Density-matrix bounds for the vinylperoxy radical (H₂CCHOO) as it twists about C1–O2, (7e, 6o)

The model geometry is planar Cs, with these bond lengths in Å: O1–O2 1.30; C1–O2 1.38; C1–C2 1.33; C1–H1 1.09; C2–H2 1.09; C2–H3 1.09. Angles: O2–C1–C2 125°, O1–O2–C1 116°, H1–C1–C2 126°, H2–C2–C1 121°, H3–C2–C1 120°. Dihedrals: O1–O2–C1–C2 0°, O2–C1–C2–H2 0°. From there the two halves turn rigidly about C1–O2, until the dihedral O1–O2–C1–C2 is θ = 0°, 30°, 60°, 90°, 120°, 150° and 180°. At each point H is the Coulomb Hamiltonian of 7 electrons in the 6 natural orbitals of a doublet CASSCF/cc-pVDZ solution, with 12 inner orbitals kept full. This finite model is defined by its integrals in double precision, and its lower bounds say nothing about the continuum.

Orbitals at 0° (main atomic weights):
1: π(O1–O2, C1–O2); O2 2p 82%, O1 2p 13%
2: σ(C1–O2); O2 2p 62%, C1 2p 26%
3: π(C1–C2); C2 2p 52%, C1 2p 46%
4: π*(O1–O2); O1 2p 85%, O2 2p 12%
5: π*(C1–C2); C1 2p 49%, C2 2p 45%
6: σ*(C1–O2); C1 2p 39%, O2 2p 22%, C1 2s 18%

E(θ) is H's lowest doublet eigenvalue, in millihartree (mEh) from −227.057 hartree. The correlation energy will mean its depth below Φ, the high-spin determinant of these orbitals with most weight in that state. How do the lower bounds hold up along this path, and what do they prove about its shape?

Energy bounds are rounded outwards (lower ones down, upper ones up). The gaps and percentages that follow come from the printed numbers.

⟨H⟩ is linear in the one- and two-electron density matrices (the moments), so its minimum under conditions that every state obeys is a lower bound, here certified in interval arithmetic. The minimizing moments are called the optimum. With annihilators a, occupations n = a†a and their total N, ⟨B†B⟩ ≥ 0 for any linear combination B of monomials aa (D), a†a† (Q) or a†a (G). For aaa (T1) or a†aa (T2), the three-electron terms cancel in ⟨B†B + BB†⟩ ≥ 0. With S_z = S = 1/2, the sum rules are ⟨X(N↑ − 4)⟩ = ⟨X(N↓ − 3)⟩ = ⟨XS₊⟩ = 0 for X = 1 or a†a.

Full CI gives the trial state Ψ, which is numerically exact, so the gaps below are the lower bounds' own slack.
θ | natural occupations | weight of Φ | correlation energy | E ≤
0° | 1.99 1.98 1.92 1.00 0.08 0.02 | 0.95 | 59.6 | −59.908
30° | 1.99 1.98 1.92 1.00 0.08 0.02 | 0.95 | 58.7 | −57.342
60° | 2.00 1.98 1.92 1.00 0.08 0.02 | 0.95 | 56.5 | −51.600
90° | 2.00 1.98 1.91 1.00 0.09 0.02 | 0.95 | 54.6 | −48.229
120° | 2.00 1.98 1.92 1.00 0.08 0.02 | 0.95 | 56.0 | −51.440
150° | 1.99 1.98 1.92 1.00 0.08 0.02 | 0.95 | 58.2 | −56.173
180° | 1.99 1.98 1.92 1.00 0.08 0.02 | 0.95 | 59.3 | −58.287

Lower bounds, with each gap as a share of the correlation energy:
θ | DQ | DQG | DQG+T1 | DQG+T1+T2
0° | −185.4 (211%) | −63.18 (5.5%) | −60.528 (1.0%) | −59.962 (0.091%)
30° | −173.4 (198%) | −60.45 (5.3%) | −57.917 (0.98%) | −57.389 (0.080%)
60° | −142.3 (161%) | −54.24 (4.7%) | −52.032 (0.76%) | −51.629 (0.051%)
90° | −114.1 (121%) | −50.46 (4.1%) | −48.498 (0.49%) | −48.245 (0.029%)
120° | −136.9 (153%) | −54.01 (4.6%) | −51.858 (0.75%) | −51.468 (0.050%)
150° | −161.5 (181%) | −59.07 (5.0%) | −56.699 (0.90%) | −56.216 (0.074%)
180° | −172.1 (192%) | −61.29 (5.1%) | −58.856 (0.96%) | −58.338 (0.086%)
mean seconds | 0.7 | 1.2 | 2.1 | 12

Next is the DQG optimum, uncertified. An eigenvalue is the least value of a condition's mean square over B with coefficients of norm 1 (– if above −10⁻⁵).
θ | DQG gap | largest difference from Ψ's occupations | T1 eigenvalue | T2 eigenvalue | gap closed by T1
0° | 3.272 | 0.0039 | −0.0049 | −0.0079 | 81%
30° | 3.108 | 0.0035 | −0.0046 | −0.0073 | 81%
60° | 2.64 | 0.0025 | −0.0040 | −0.0059 | 84%
90° | 2.231 | 0.0027 | −0.0034 | −0.0052 | 88%
120° | 2.57 | 0.0025 | −0.0040 | −0.0057 | 84%
150° | 2.897 | 0.0033 | −0.0045 | −0.0068 | 82%
180° | 3.003 | 0.0036 | −0.0046 | −0.0073 | 81%

At 0°, where the DQG gap is largest in mEh, Ψ has the leading weights |222100⟩ 0.946, |220120⟩ 0.034, |202102⟩ 0.0085 (digits are occupations of that point's natural orbitals, in order). The DQG optimum violates T1, for example on orbitals 3 [π(C1–C2)], 5 [π*(C1–C2)] and 6 [σ*(C1–O2)]. For B = a₆↑a₅↑a₃↓ (braces are anticommutators), {B†, B} = n₃↓n₅↑n₆↑ + (1−n₃↓)(1−n₅↑)(1−n₆↑) = 1 − n₃↓ − n₅↑ − n₆↑ + n₃↓n₅↑ + n₃↓n₆↑ + n₅↑n₆↑ has the mean 0.002 in Ψ, but −0.003 in that optimum. Alone, this inequality gives E ≥ −63.14, closing 1.2% of the gap.

That optimum also violates T2, for example on orbitals 2 [σ(C1–O2)], 3 [π(C1–C2)] and 5 [π*(C1–C2)]. For B = a†₂↑a₅↑a₃↓, {B†, B} = (1−n₂↑)n₃↓n₅↑ + n₂↑(1−n₃↓)(1−n₅↑) = n₂↑ − n₂↑n₃↓ − n₂↑n₅↑ + n₃↓n₅↑ has the mean 0.0017 in Ψ, but −0.0020 in that optimum. Alone, this inequality gives E ≥ −63.16, closing 0.6% of the gap.

At 90°, Ψ has the leading weights |222100⟩ 0.946, |220120⟩ 0.041, |202102⟩ 0.0089. The DQG optimum violates T2, for example on orbitals 2 [σ(C1–O2)], 3 [π(C1–C2)], 5 [π*(C1–C2)] and 6 [σ*(C1–O2)]. Take B₁ = a†₆↑a₅↓a₅↑ and B₂ = a†₂↓a₅↓a₃↓.
rounded mean of | Ψ | DQG
{B₁†, B₁} = n₅↑n₅↓(1−n₆↑) + (1−n₅↑)(1−n₅↓)n₆↑ = n₆↑ + n₅↑n₅↓ − n₅↑n₆↑ − n₅↓n₆↑ | 0.0515 | 0.0494
{B₂†, B₂} = (1−n₂↓)n₃↓n₅↓ + n₂↓(1−n₃↓)(1−n₅↓) | 0.0005 | −0.0003
{B₁†, B₂} = [n₅↓ + (1−n₅↓)]a†₂↓a†₅↑a₆↑a₃↓ = a†₂↓a†₅↑a₆↑a₃↓ | −0.0041 | −0.0072
The last column's −0.0003 for B₂ is already impossible, and the cross term makes it worse. For B = B₁ + 5B₂, ⟨B†B + BB†⟩ = 0.0494 − 25×0.0003 − 10×0.0072 = −0.0301, against 0.0230 in Ψ. Alone, this 2×2 block, the better of two tried, gives E ≥ −50.35, closing 4.9% of the gap.

At 180°, Ψ has the leading weights |222100⟩ 0.946, |220120⟩ 0.034, |202102⟩ 0.0084. The DQG optimum violates T1, for example on orbitals 3 [π(C1–C2)], 5 [π*(C1–C2)] and 6 [σ*(C1–O2)]. For B = a₆↑a₅↑a₃↓, {B†, B} = n₃↓n₅↑n₆↑ + (1−n₃↓)(1−n₅↑)(1−n₆↑) = 1 − n₃↓ − n₅↑ − n₆↑ + n₃↓n₅↑ + n₃↓n₆↑ + n₅↑n₆↑ has the mean 0.001 in Ψ, but −0.002 in that optimum. Alone, this inequality, the better of two tried, gives E ≥ −61.24, closing 1.7% of the gap.

One point's lower bound and another's upper bound enclose E(90°) − E(0°), which the trial energies put at 11.679.
conditions | at least | at most | width over that
DQG | −50.46 − (−59.908) = 9.448 | −48.229 − (−63.18) = 14.951 | 47%
DQG+T1 | −48.498 − (−59.908) = 11.41 | −48.229 − (−60.528) = 12.299 | 7.6%
DQG+T1+T2 | −48.245 − (−59.908) = 11.663 | −48.229 − (−59.962) = 11.733 | 0.60%
DQG+T1 proves that 0° is the lowest of these points in this orbital space, whereas DQG cannot rule out 30° or 180°.